Weighted clusters for a compass–Heisenberg-type model on the diamond-decorated simple cubic lattice, K = (1, 1, 1), J = −0.1

Spins 1/2 with Pauli matrices σ = (X, Y, Z) sit on the infinite simple cubic lattice with every bond replaced by a bonded pair of sites, each joined to both its ends. Its 3D cell has seven sites (A, B1 to B6), and B1(0,0,1) is B1 shifted by (0,0,1) cells. Each cell's 15 bonds form three symmetry classes:
class 1, K₁ = 1: x-bonds A–B1(0,0,1), A–B2, A–B3, A–B4, A–B5, A–B6(0,0,1) (making six-arm stars)
class 2, K₂ = 1: y-bonds A–B1, A–B2(0,1,0), A–B3(−1,0,0), A–B4(−1,0,0), A–B5(0,1,0), A–B6 (making six-arm stars)
class 3, K₃ = 1: y-bonds B1–B6, B2–B5, B3–B4 (making dimers)
H = Σ K σᵞᵢσᵞⱼ + J Σ σᵢ·σⱼ counts each bond once, with J = −0.1. Here γ is the bond's own axis. Bound the ground-state energy per site, e.

Bounds are rounded outwards (lower ones down, upper ones up). Unless stated otherwise, gaps and percentages come from the printed numbers.

Let k₁, k₂, k₃ be the means of ⟨σᵞσᵞ⟩ over each class and c₁, c₂, c₃ those of ⟨σ·σ⟩ over each class. Then e = (6/7)k₁ + (6/7)k₂ + (3/7)k₃ − (3/35)c₁ − (3/35)c₂ − (3/70)c₃. One bond is diagonal in Bell states, with levels −0.7, −1.1, 0.9, 0.9. Term by term, e ≥ −(15/7) × 1.1 > −2.3572.

Any state bounds e from above. These repeat a unit along the given cell vectors, perhaps with commuting or disjoint gates on top, so that interval arithmetic can evaluate them on the infinite lattice.
optimized unit | repeated by | e ≤
14 unentangled spins | (1,1,0) (1,0,1) (0,1,1) | −0.9 + 10⁻⁶
14 spins with 30 commuting gates exp(−iθSᶻSᶻ), one a bond, in local axes | (1,1,0) (1,0,1) (0,1,1) | −1.0434
one 16-site and one 12-site cluster | (1,1,−2) (1,0,1) (0,1,1) | −1.0393
one 16-site and one 12-site cluster joined by four 4-site gates | (1,1,−2) (1,0,1) (0,1,1) | −1.0448

For Anderson's cluster bound, spread one cell's total couplings, 6 for k₁, 6 for k₂, 3 for k₃, −0.6 for c₁, −0.6 for c₂ and −0.3 for c₃, over the matching terms in a cluster, to make an operator W. Averaged over its symmetry copies, ⟨W⟩ = 7e in the ground state, so e ≥ λ/7 for its lowest eigenvalue λ. The weights can be tuned, and other terms added with weights that cancel over equivalent places, since neither changes that average. These are five of 38 clusters tried with tuned weights, each the best trade-off of bound and simplicity in its size range, except III, picked as a weaker contrast:
I, a triangle with two of its eleven neighbours and one further site: A, B1, B6, B1(0,0,1), B6(0,0,1), A(0,0,1)
II, a triangle with one of its eleven neighbours and four further sites: A, B1, B6, A(0,0,−1), B2(0,1,−1), B3(−1,0,−1), B4(−1,0,−1), B5(0,1,−1)
III, A with six of its twelve neighbours and three further sites: A, B1, B6, B2(0,1,0), B3(−1,0,0), B4(−1,0,0), B5(0,1,0), A(−1,0,0), A(0,1,0), A(0,0,−1)
IV, a class-1 bond with nine of its twelve neighbours: A, B1(0,0,1), B6(0,0,1), A(0,0,1), B1, B2(0,1,0), B3(−1,0,0), B4(−1,0,0), B5(0,1,0), B2, B3
V, a triangle with nine of its eleven neighbours and two further sites: A, B1, B6, A(0,0,−1), B2, B3, B4, B5, A(1,0,0), A(0,−1,0), B2(0,1,0), B3(−1,0,0), B4(−1,0,0), B5(0,1,0)

The table has certified lower bounds on e, with the number of free weights in brackets. The gap is from a row's best bound to the best trial state's energy, relative to that energy's magnitude, 1.0448.
cluster | sites | bonds by class | equal weights | tuned weights | added pair terms | added four-site terms | gap | seconds
I | 6 | 2+4+2 | −1.2390 | −1.1357 (4) | −1.1263 (8) | none free | 7.8% | 0.3
II | 8 | 2+6+3 | −1.2407 | −1.1013 (4) | −1.0929 (8) | none free | 4.6% | 0.7
III | 10 | 6+6+3 | −1.1616 | none free | none free | none free | 11% | 0.2
IV | 11 | 4+7+3 | −1.2215 | −1.0834 (14) | −1.0562 (64) | not run | 1.1% | 20
V | 14 | 6+10+5 | −1.1578 | −1.0582 (10) | −1.0524 (38) | not run | 0.73% | 31
On V, tuned weights close 88% of the gap from −1.1578 and added pair terms 5.1%. The 8 sites of II beat the 10 of III by 0.0687.

Number the sites of V from 1 to 14. Each row's terms share its weight evenly.
for | terms | equal weight | mean in a ground state of that W | tuned weight
k₁ | 1–5, 1–6, 1–7, 1–8 | 4 | −0.884 | 5.78
k₁ | 2–4, 3–4 | 2 | −0.946 | 0.22
k₂ | 1–2, 1–3 | 1.2 | −0.103 | 1.57
k₂ | 1–11, 1–12, 1–13, 1–14 | 2.4 | −0.008 | 2.74
k₂ | 5–10, 6–9, 7–9, 8–10 | 2.4 | −0.331 | 1.69
k₃ | 2–3 | 0.6 | −0.241 | 0.33
k₃ | 5–8, 6–7 | 1.2 | −0.113 | 2.22
k₃ | 11–14, 12–13 | 1.2 | −0.967 | 0.45
c₁ | 1–5, 1–6, 1–7, 1–8 | −0.4 | −0.727 | −0.59
c₁ | 2–4, 3–4 | −0.2 | −0.636 | −0.01
c₂ | 1–2, 1–3 | −0.12 | 0.949 | −0.16
c₂ | 1–11, 1–12, 1–13, 1–14 | −0.24 | 0.295 | −0.44
c₂ | 5–10, 6–9, 7–9, 8–10 | −0.24 | 0.979 | 0
c₃ | 2–3 | −0.06 | 1.000 | −0.06
c₃ | 5–8, 6–7 | −0.12 | 1.000 | −0.12
c₃ | 11–14, 12–13 | −0.12 | 1.000 | −0.12
Equal weights let k₃ be −0.967 on 11–14 but −0.113 on the equivalent 5–8. Tuning gives these two terms the weights 0.23 and 1.1, and both means become −0.407 in a mixture of the tuned W's lowest states. With these rounded weights, interval Cholesky factorization proves W ≥ −7.4084, so e ≥ −1.0584. The table's −1.0582 comes from a separate certificate, with the weights tuned to seven decimals.

That optimum still tells apart operators that the lattice makes equivalent. Added terms equalize the sets (a) and (b) in turn, each the best of up to four tried, using four of the 28 further free weights.
set | added terms | mean just before its turn | weight
(a) | X₂X₃ | 0.930 | −1.44
(a) | X₅X₈, X₆X₇ | 0.968 | 2.45
(a) | X₁₁X₁₄, X₁₂X₁₃ | 0.924 | −1.01
(b) | X₁X₂, X₁X₃ | 0.828 | 0
(b) | X₁X₁₁, X₁X₁₂, X₁X₁₃, X₁X₁₄ | 0.830 | 0.42
(b) | X₆X₉, X₇X₉, X₅X₁₀, X₈X₁₀ | 0.812 | −0.42
The 16 earlier weights are now 5.88, 0.12, 2.07, 3.18, 0.75, 0.26, 2.44, 0.3, −0.49, −0.11, −0.24, −0.66, 0.3, 0.33, −0.82, 0.19. With this rounding, W ≥ −7.3694, so e ≥ −1.0528, a gain of 0.0056. With unrounded weights, the two steps bring 92% and 8% of the gain. The table's −1.0524 comes from a separate certificate, with all 38 free weights tuned to seven decimals.

The best lower bound is the table's entry for V with added pair terms, whose certificate isn't printed. So −1.0524 ≤ e ≤ −1.0448, which is 0.1448 to 0.1524 below the unentangled state's −0.9. Diagonalizing 14 sites with periods (1,1,0) (1,0,1) (0,1,1) gives an uncertified −1.0474.
uncertified mean | optimum of cluster V | best trial state | difference × coefficient in e
k₁ | −0.8505 | −0.8626 | −0.0104
k₂ | −0.1017 | −0.0943 | 0.0063
k₃ | −0.4182 | −0.4034 | 0.0063
c₁ | −0.7092 | −0.8075 | 0.0084
c₂ | 0.8735 | 0.9115 | −0.0033
c₃ | 1.0000 | 0.9998 | 0.00001
The last column adds up to 0.0073, which differs from cluster V's gap of 0.0076 owing to rounding.

Retuning cluster IV, without added terms, at other values of J gives these bounds, beside some of its uncertified means:
J | e ≥ | c₁ | c₂ | c₃
−0.7 | −1.7411 | 0.68 | 0.92 | 1.00
−0.5 | −1.4208 | 0.16 | 0.86 | 1.00
−0.3 | −1.2162 | −0.39 | 0.85 | 1.00
0.1 | −1.1714 | −1.02 | −1.05 | 1.00
0.3 | −1.4588 | −1.12 | −1.14 | 1.00
0.7 | −2.0924 | −1.16 | −1.09 | 0.63
Used as a trial state at another J, the original ground state has energy e + ((6/7)c₁ + (6/7)c₂ + (3/7)c₃)(J + 0.1), which can't be below that row's bound. Since e ≤ −1.0448, J = 0.1 gives (6/7)c₁ + (6/7)c₂ + (3/7)c₃ ≥ (−1.1714 + 1.0448)/0.2 ≥ −0.633 and J = −0.3 gives (6/7)c₁ + (6/7)c₂ + (3/7)c₃ ≤ (−1.2162 + 1.0448)/(−0.2) ≤ 0.857.